Three-index conditions on a few orbitals: carbon trioxide (CO₃), (10e, 9o)

The model geometry is planar C2v, with these bond lengths in Å: C–O1 1.16; C–O2, C–O3 1.31; O2–O3 1.47. H is the Coulomb Hamiltonian of 10 electrons in the 9 natural orbitals of a ¹A₁ CASSCF/cc-pVDZ solution, with 10 inner orbitals (6 a₁, 1 a₂, 3 b₂) kept full. This finite model is defined by its integrals in double precision, and its lower bounds say nothing about the continuum.

Orbitals (C2v labels; main atomic weights):
1 (b₁): π(C–O, O–O); O2/O3 2p 87%, C 2p 12%
2 (a₁): σ(C–O2, C–O3); O2/O3 2p 66%, C 2p 16%
3 (b₂): σ(C–O2, C–O3); O2/O3 2p 69%, C 2p 23%
4 (b₁): π(C–O1); O1 2p 71%, C 2p 25%
5 (a₁): σ(O2–O3); O2/O3 2p 97%
6 (b₂): σ*(O2–O3); O2/O3 2p 92%
7 (b₁): π*(C–O1); C 2p 60%, O1 2p 28%
8 (a₁): σ*(C–O2, C–O3); C 2s 41%, O2/O3 2p 24%, non-valence 10%
9 (b₂): σ*(C–O2, C–O3); C 2p 51%, O2/O3 2p 22%, non-valence 11%

The determinant Φ with occupations |222220000⟩ lies at −262.3333 hartree. E is H's lowest singlet eigenvalue, in millihartree (mEh) from there, and −E will be called the correlation energy. On which orbitals must T1 and T2′ be imposed to mend the DQG lower bound?

Energy bounds are rounded outwards (lower ones down, upper ones up). The gaps and percentages that follow come from the printed numbers.

⟨H⟩ is linear in the one- and two-electron density matrices (the moments), so its minimum under conditions that every state obeys is a lower bound, here certified in interval arithmetic. The minimizing moments are called the optimum. With annihilators a, occupations n = a†a and their total N, ⟨B†B⟩ ≥ 0 for any linear combination B of monomials aa (D), a†a† (Q) or a†a (G). For aaa (T1) or a†aa (T2), the three-electron terms cancel in ⟨B†B + BB†⟩ ≥ 0. T2′ is ⟨B†B + CC†⟩ ≥ 0, where C is of type a†aa and B adds single annihilators to it. The moments are spin-invariant, and obey the sum rules ⟨X(N − 10)⟩ = ⟨XS_z⟩ = 0 for X = 1 or a†a.

Full CI (1,386 ¹A₁ functions) gives a state Ψ with the leading weights |222220000⟩ 0.912, |222202000⟩ 0.033, |222020200⟩ 0.020, |221211010⟩ 0.0085, |211220011⟩ 0.0061, |220220002⟩ 0.0032 and occupations 1.994, 1.982, 1.969, 1.957, 1.917, 0.084, 0.048, 0.027, 0.021. Ψ proves E ≤ −151.165 and is numerically exact, so a lower bound's gap to that is its own slack. DQG gives E ≥ −165.55 in 0.2 s, a gap of 14.385 mEh, or 9.5% of the correlation energy.

Restricted to k orbitals, T1 and T2′ are matrices with one row for each operator, or k(2k² − k + 1) spin-adapted rows. The DQG optimum, with (uncertified) occupations 1.989, 1.977, 1.965, 1.953, 1.911, 0.097, 0.050, 0.031, 0.027, violates them by over 10⁻⁵ on 5 of the 36 pairs, 44 of the 84 triples and 110 of the 126 quadruples of orbitals. An eigenvalue is the least value of a condition's mean square over B with coefficients of norm 1. Each line below adds the conditions on one of the most violated sets to DQG, or on all sets of a size at once, as separate matrices.
orbitals | rows | lowest eigenvalue | E ≥ | DQG gap closed
{4,8} | 14 | −0.0026 | −165.51 | 0.3%
{3,7} | 14 | −0.00057 | −165.54 | 0.1%
{1,4,7} | 48 | −0.0048 | −165.06 | 3.4%
{3,4,8} | 48 | −0.0028 | −165.50 | 0.3%
{1,4,8} | 48 | −0.0028 | −165.49 | 0.4%
{1,4,7,8} | 116 | −0.0072 | −164.67 | 6.1%
{1,2,4,7} | 116 | −0.0068 | −164.39 | 8.1%
{1,3,4,7} | 116 | −0.0068 | −164.83 | 5.0%
{1,4,7,9} | 116 | −0.0064 | −164.93 | 4.3%
all pairs | 504 | – | −165.49 | 0.4%
all triples | 4032 | – | −164.40 | 8.0%

Now grow the best of those quadruples, 1 [π(C–O, O–O)], 2 [σ(C–O2, C–O3)], 4 [π(C–O1)] and 7 [π*(C–O1)], by adding each time the orbital that exposes the lowest eigenvalue. The DQG optimum violates T1 on the set. Take B₁ = a₄↓a₄↑a₁↑ and B₂ = a₇↓a₇↑a₁↑ (braces are anticommutators).
rounded mean of | Ψ | DQG
{B₁†, B₁} = n₁↑n₄↑n₄↓ + (1−n₁↑)(1−n₄↑)(1−n₄↓) = 1 − n₁↑ − n₄↑ − n₄↓ + n₁↑n₄↑ + n₁↑n₄↓ + n₄↑n₄↓ | 0.9753 | 0.9779
{B₂†, B₂} = n₁↑n₇↑n₇↓ + (1−n₁↑)(1−n₇↑)(1−n₇↓) | 0.0218 | 0.0201
{B₁†, B₂} = [n₁↑ + (1−n₁↑)]a†₄↑a†₄↓a₇↓a₇↑ = a†₄↑a†₄↓a₇↓a₇↑ | −0.1443 | −0.1477
In the last column the cross term's size exceeds the Cauchy–Schwarz limit √(0.9779×0.0201) = 0.1402. For B = B₁ + 6B₂, ⟨B†B + BB†⟩ = 0.9779 + 36×0.0201 − 12×0.1477 = −0.0709, against 0.0285 in Ψ.
The DQG optimum violates T2′ on the set. Take B₁ = a†₇↓a₄↑a₁↑ and B₂ = a†₄↓a₇↑a₁↑.
rounded mean of | Ψ | DQG
{B₁†, B₁} = n₁↑n₄↑(1−n₇↓) + (1−n₁↑)(1−n₄↑)n₇↓ = n₇↓ + n₁↑n₄↑ − n₁↑n₇↓ − n₄↑n₇↓ | 0.9734 | 0.9772
{B₂†, B₂} = n₁↑(1−n₄↓)n₇↑ + (1−n₁↑)n₄↓(1−n₇↑) | 0.0219 | 0.0197
{B₁†, B₂} = −[n₁↑ + (1−n₁↑)]a†₄↑a†₄↓a₇↓a₇↑ = −a†₄↑a†₄↓a₇↓a₇↑ | 0.1443 | 0.1477
In the last column the cross term's size exceeds the Cauchy–Schwarz limit √(0.9772×0.0197) = 0.1387. For B = B₁ − 6B₂, ⟨B†B + BB†⟩ = 0.9772 + 36×0.0197 − 12×0.1477 = −0.0860, against 0.0302 in Ψ. With 116 rows on {1,2,4,7} (0.2 s), E ≥ −164.39: 8.1% of the DQG gap is closed.

Adding orbital 3, 5, 6, 8 or 9 would expose an eigenvalue of −0.0029, −0.0019, −0.0022, −0.0049 or −0.0012, so 8 [σ*(C–O2, C–O3)] is next. The previous optimum violates T1 on the enlarged set. Take B₁ = a₇↓a₇↑a₂↑, B₂ = a₈↓a₇↑a₄↑ and B₃ = a₈↑a₇↑a₄↓.
rounded mean of | Ψ | optimum
{B₁†, B₁} = n₂↑n₇↑n₇↓ + (1−n₂↑)(1−n₇↑)(1−n₇↓) = 1 − n₂↑ − n₇↑ − n₇↓ + n₂↑n₇↑ + n₂↑n₇↓ + n₇↑n₇↓ | 0.0294 | 0.0282
{B₂†, B₂} = n₄↑n₇↑n₈↓ + (1−n₄↑)(1−n₇↑)(1−n₈↓) | 0.0009 | 0.0014
{B₃†, B₃} = n₄↓n₇↑n₈↑ + (1−n₄↓)(1−n₇↑)(1−n₈↑) | 0.0004 | 0.0010
{B₁†, B₂} = [n₇↑ + (1−n₇↑)]a†₂↑a†₇↓a₈↓a₄↑ = a†₂↑a†₇↓a₈↓a₄↑ | 0.0019 | 0.0060
{B₁†, B₃} = [n₇↑ + (1−n₇↑)]a†₂↑a†₇↓a₈↑a₄↓ = a†₂↑a†₇↓a₈↑a₄↓ | −0.0004 | −0.0012
{B₂†, B₃} = [n₇↑ + (1−n₇↑)]a†₄↑a†₈↓a₈↑a₄↓ = a†₄↑a†₈↓a₈↑a₄↓ | 0.0000 | 0.0010
For B = B₁ − 3B₂ + 2B₃, the last column gives ⟨B†B + BB†⟩ = 0.0282 + 9×0.0014 + 4×0.0010 − 6×0.0060 − 4×0.0012 − 12×0.0010 = −0.0080, against 0.0261 in Ψ.
The previous optimum violates T2′ on the enlarged set. Take B₁ = a†₄↓a₇↓a₂↑ and B₂ = a†₄↓a₈↓a₄↑.
rounded mean of | Ψ | optimum
{B₁†, B₁} = n₂↑(1−n₄↓)n₇↓ + (1−n₂↑)n₄↓(1−n₇↓) = n₄↓ − n₂↑n₄↓ + n₂↑n₇↓ − n₄↓n₇↓ | 0.0295 | 0.0282
{B₂†, B₂} = n₄↑(1−n₄↓)n₈↓ + (1−n₄↑)n₄↓(1−n₈↓) | 0.0003 | 0.0002
{B₁†, B₂} = [(1−n₄↓) + n₄↓]a†₂↑a†₇↓a₈↓a₄↑ = a†₂↑a†₇↓a₈↓a₄↑ | 0.0019 | 0.0060
In the last column the cross term's size exceeds the Cauchy–Schwarz limit √(0.0282×0.0002) = 0.0024. For B = B₁ − 4B₂, ⟨B†B + BB†⟩ = 0.0282 + 16×0.0002 − 8×0.0060 = −0.0166, against 0.0191 in Ψ. With 230 rows on {1,2,4,7,8} (0.3 s), E ≥ −162.74: 20% of the DQG gap is closed.

Adding orbital 3, 5, 6 or 9 would expose an eigenvalue of −0.0031, −0.0037, −0.0017 or −0.0016, so 5 [σ(O2–O3)] is next. The previous optimum violates T1 on the enlarged set. For B = a₇↑a₅↑a₄↑, {B†, B} = n₄↑n₅↑n₇↑ + (1−n₄↑)(1−n₅↑)(1−n₇↑) = 1 − n₄↑ − n₅↑ − n₇↑ + n₄↑n₅↑ + n₄↑n₇↑ + n₅↑n₇↑ has the mean 0.0025 in Ψ, but −0.0016 in that optimum.
The previous optimum violates T2′ on the enlarged set. Take B₁ = a†₅↓a₄↑a₁↑, B₂ = a†₁↓a₅↑a₄↑ and B₃ = a†₄↓a₅↑a₄↑.
rounded mean of | Ψ | optimum
{B₁†, B₁} = n₁↑n₄↑(1−n₅↓) + (1−n₁↑)(1−n₄↑)n₅↓ = n₅↓ + n₁↑n₄↑ − n₁↑n₅↓ − n₄↑n₅↓ | 0.0406 | 0.0416
{B₂†, B₂} = (1−n₁↓)n₄↑n₅↑ + n₁↓(1−n₄↑)(1−n₅↑) | 0.0035 | 0.0027
{B₃†, B₃} = n₄↑(1−n₄↓)n₅↑ + (1−n₄↑)n₄↓(1−n₅↑) | 0.0003 | 0.0006
{B₁†, B₂} = [n₄↑ + (1−n₄↑)]a†₁↑a†₁↓a₅↓a₅↑ = a†₁↑a†₁↓a₅↓a₅↑ | 0.0029 | 0.0057
{B₁†, B₃} = [n₄↑ + (1−n₄↑)]a†₁↑a†₄↓a₅↓a₅↑ = a†₁↑a†₄↓a₅↓a₅↑ | −0.0007 | −0.0027
{B₂†, B₃} = −[n₄↑n₅↑ − (1−n₄↑)(1−n₅↑)]a†₄↓a₁↓ = (1 − n₄↑ − n₅↑)a†₄↓a₁↓ | 0.0001 | 0.0015
For B = B₁ − 3B₂ + 4B₃, the last column gives ⟨B†B + BB†⟩ = 0.0416 + 9×0.0027 + 16×0.0006 − 6×0.0057 − 8×0.0027 − 24×0.0015 = −0.0163, against 0.0515 in Ψ. With 402 rows on {1,2,4,5,7,8} (0.6 s), E ≥ −162.25: 23% of the DQG gap is closed.

Adding orbital 3, 6 or 9 would expose an eigenvalue of −0.0039, −0.0033 or −0.0018, so 3 [σ(C–O2, C–O3)] is next. With 644 rows on {1,2,3,4,5,7,8} (0.7 s), E ≥ −161.81: 26% of the DQG gap is closed.

Adding orbital 6 or 9 would expose an eigenvalue of −0.0089 or −0.0036, so 6 [σ*(O2–O3)] is next. With 968 rows on {1,2,3,4,5,6,7,8} (1.4 s), E ≥ −158.69: 48% of the DQG gap is closed.

Orbital 9 [σ*(C–O2, C–O3)] comes last. With 1,386 rows on {1,2,3,4,5,6,7,8,9} (3.1 s), E ≥ −151.826: 95% of the DQG gap is closed, and 0.661 mEh (0.44% of the correlation energy) is left.

Leaving one orbital out loses part of the full gain, from DQG to T1 and T2′ on all orbitals:
orbital | occupation in Ψ | E ≥ | share of the full gain lost
1 [π(C–O, O–O)] | 1.994 | −156.92 | 37%
2 [σ(C–O2, C–O3)] | 1.982 | −160.57 | 64%
3 [σ(C–O2, C–O3)] | 1.969 | −159.40 | 55%
4 [π(C–O1)] | 1.957 | −156.86 | 37%
5 [σ(O2–O3)] | 1.917 | −157.71 | 43%
6 [σ*(O2–O3)] | 0.084 | −158.01 | 45%
7 [π*(C–O1)] | 0.048 | −157.37 | 40%
8 [σ*(C–O2, C–O3)] | 0.027 | −160.00 | 60%
9 [σ*(C–O2, C–O3)] | 0.021 | −158.69 | 50%